The 5gγ level of AlHe¹⁴⁺ at R = 4 bohr

An electron in ℝ³ has H = −½Δ − 13/r_A − 2/r_B in atomic units, with A and B fixed 4 apart. In ξ = (r_A+r_B)/4 and η = (r_B−r_A)/4, 5gγ has axial angular momentum m = 4, no node in ξ and no node in η. We enclose the 5gγ eigenvalue E.

Bounds are rounded outwards (lower ones down, upper ones up). Gaps and percentages come from the printed numbers, unless stated otherwise.

At R = 0 the level is the 5g state of charge 15, at −9/2. At large R, 5gγ becomes A's n = 5 parabolic state with n₁ = 0, n₂ = 0, at −169/50. The multipole series −169/50 − 2/R + 600/(169R³) estimates −3.825, without proof.

With E = −(1/8)p², 2r_Ar_B(H−E) splits into
X = −∂(ξ²−1)∂ + 16/(ξ²−1) + p²(ξ²−1) − 60ξ on ξ > 1 and Y = −∂(1−η²)∂ + 16/(1−η²) + p²(1−η²) − 44η on |η| < 1.
Let α be X's lowest eigenvalue, and β Y's lowest. Both grow with p, and they cancel at the p of 5gγ. So any p and λ with α ≥ λ ≥ −β prove E ≥ −(1/8)p², and the reverse inequalities prove the reverse.

For a lower bound take p = 5.55 and λ = −27, and put ν = 60/2p = 200/37 and x = 11.1(ξ−1). Expand in Laguerre functions, f = x² e^(−x/2) Σ cₖLₖ⁽⁴⁾(x), whose squared norms go as the binomials C(k+4,4). X is the diagonal 22.2(k+5/2) − ν(ν−1) − 60, plus D†D with D = x d/dx + x/2 − 163/37, minus 88.8/(x+22.2). D†D is a sum of squares that link neighbouring k. The last term is −4 plus more squares, since f²x/(x+22.2) is the minimum of (f−d)² + xd²/22.2 over a second series d with coefficients dₖ. Dropping the squares that reach k ≥ 2 can only lower X + 27. It leaves a diagonal tail ≥ 39.0 and this form, exact in the proof and rounded here:
−5.313c₀² + 84.43c₁² + (2.405c₀ + 5c₁)² + 4(c₀ − d₀)² + 20(c₁ − d₁)² + 0.9009(d₀ − d₁)².
Gaussian elimination, here and below on the exact form, gives the pivots 4.90 (d₀), 1.21 (c₀), 20.3 (d₁), 1.79 (c₁). Each negative one counts an eigenvalue under λ, and with no negative pivot, α ≥ −27.

On series Σ (2l+1)uₗPₗ⁽⁴⁾(η) of associated Legendre functions, Y − 27 has the form Σ C(l+4,8)[(2l+1)(l²+l−71)uₗ² + 44(l+5)(uₗ−uₗ₊₁)² + 30.8025(l+5)(l+6)(uₗ−uₗ₊₂)²/(2l+3)]. Dropping the squares that reach l ≥ 12 leaves a tail ≥ 85 and this symmetric 8×8 band matrix:
l | diagonal | to l+1 | to l+2 | pivot
4 | 189.0 | −396 | −252.0 | 189
5 | 2643 | −3960 | −2346 | 1813
6 | 21225 | −21780 | −12198 | 9780
7 | 120759 | −87120 | −46639 | 39909
8 | 536925 | −283140 | −146052 | 151647
9 | 1.984×10⁶ | −792792 | −396428 | 737117
10 | 5.380×10⁶ | −1981980 | – | 3.28×10⁶
11 | 1.141×10⁷ | – | – | 9.09×10⁶
With no negative pivot, β ≥ 27 and E ≥ −(1/8)(5.55)² ≥ −3.851.

For an upper bound keep every square, but set the coefficients with k ≥ 2 or l ≥ 12 to zero, which can only raise α and β. At p = 5.52, λ = −27 and ν = 125/23, X + 27 gives
−5.902c₀² + 80.89c₁² + (2.435c₀ + 5c₁)² + 5(1.435c₁)² + 4(c₀ − d₀)² + 20(c₁ − d₁)² + 0.9058(d₀ − d₁)² + 5.435d₁²,
which is about −8.3 at (d₀, c₀, d₁, c₁) = (6, 8, 0, −1), so α < −27. Y − 27 gives Σ C(l+4,8)[(2l+1)(l²+l−71)uₗ² + 44(l+5)(uₗ−uₗ₊₁)² + 30.4704(l+5)(l+6)(uₗ−uₗ₊₂)²/(2l+3)], which is about −1.1×10⁶ at (u₄, u₅, u₆, u₇, u₈, u₉, u₁₀, u₁₁) = (1000, 391, 135, 41, 11, 3, 1, 0). So β < 27 and E < −3.808.

Keeping N Laguerre and L Legendre terms, and tuning p, gives these bounds on E. The spreads are the distances between the two bounds on α, and on β, at the true p.
N | L | α spread | β spread | lower | upper | gap/(−E) | time
0 | 0 | – | – | −11.3 | none | – | 10 ms
2 | 2 | 0.1 | 52 | −9.43 | −3.30 | 160% | 10 ms
2 | 4 | 0.1 | 22 | −5.99 | −3.75 | 58% | 20 ms
2 | 6 | 0.1 | 2 | −3.95 | −3.83 | 3.1% | 10 ms
2 | 8 | 0.1 | 0.02 | −3.8420 | −3.8342 | 0.20% | 10 ms
3 | 10 | 7×10⁻⁵ | 0.0001 | −3.835488 | −3.835475 | 0.00034% | 30 ms
4 | 12 | 7×10⁻⁸ | 5×10⁻⁷ | −3.835476298 | −3.835476264 | 8.9×10⁻⁷% | 10 ms
The first row, with no squares, solves 10p + 30/p − 900/p² = 88. With long cuts but one whole group of squares omitted, the bound is −6.03 without p²(1−η²) (57% too low), −5.30 without 44(1−η) (38% too low), −4.10 without D†D (6.9% too low) and −3.887 without the differences of the dₖ (1.3% too low). The estimate −3.825 was 0.27% too high.

Uncertified, the eigenfunctions of X and Y for 5gγ have ⟨ξ⟩ = 1.544, ⟨ξ²⟩ = 2.440, ⟨η⟩ = 0.605 and ⟨η²⟩ = 0.396. So ⟨1/r_A⟩ = (1/2)(1.544 + 0.605)/(2.440 − 0.396) = 0.526, ⟨1/r_B⟩ = (1/2)(1.544 − 0.605)/(2.440 − 0.396) = 0.230. Their unrounded values give ⟨−½Δ⟩ = 3.46 and, by the virial theorem, dE/dR = 0.095.

Changing the number of η nodes from 0, cuts that reach a gap of 0.01% before rounding give:
level | ξ, η nodes | p | N | L | E
5gγ | 0, 0 | 5.5 | 3 | 9 | [−3.8356, −3.8354]
6hγ | 0, 1 | 4.8 | 4 | 10 | [−2.8207, −2.8206]
7iγ | 0, 2 | 4.2 | 4 | 10 | [−2.1920, −2.1919]
8kγ | 0, 3 | 3.7 | 5 | 10 | [−1.7416, −1.7413]
9lγ | 0, 4 | 3.3 | 6 | 11 | [−1.3969, −1.3968]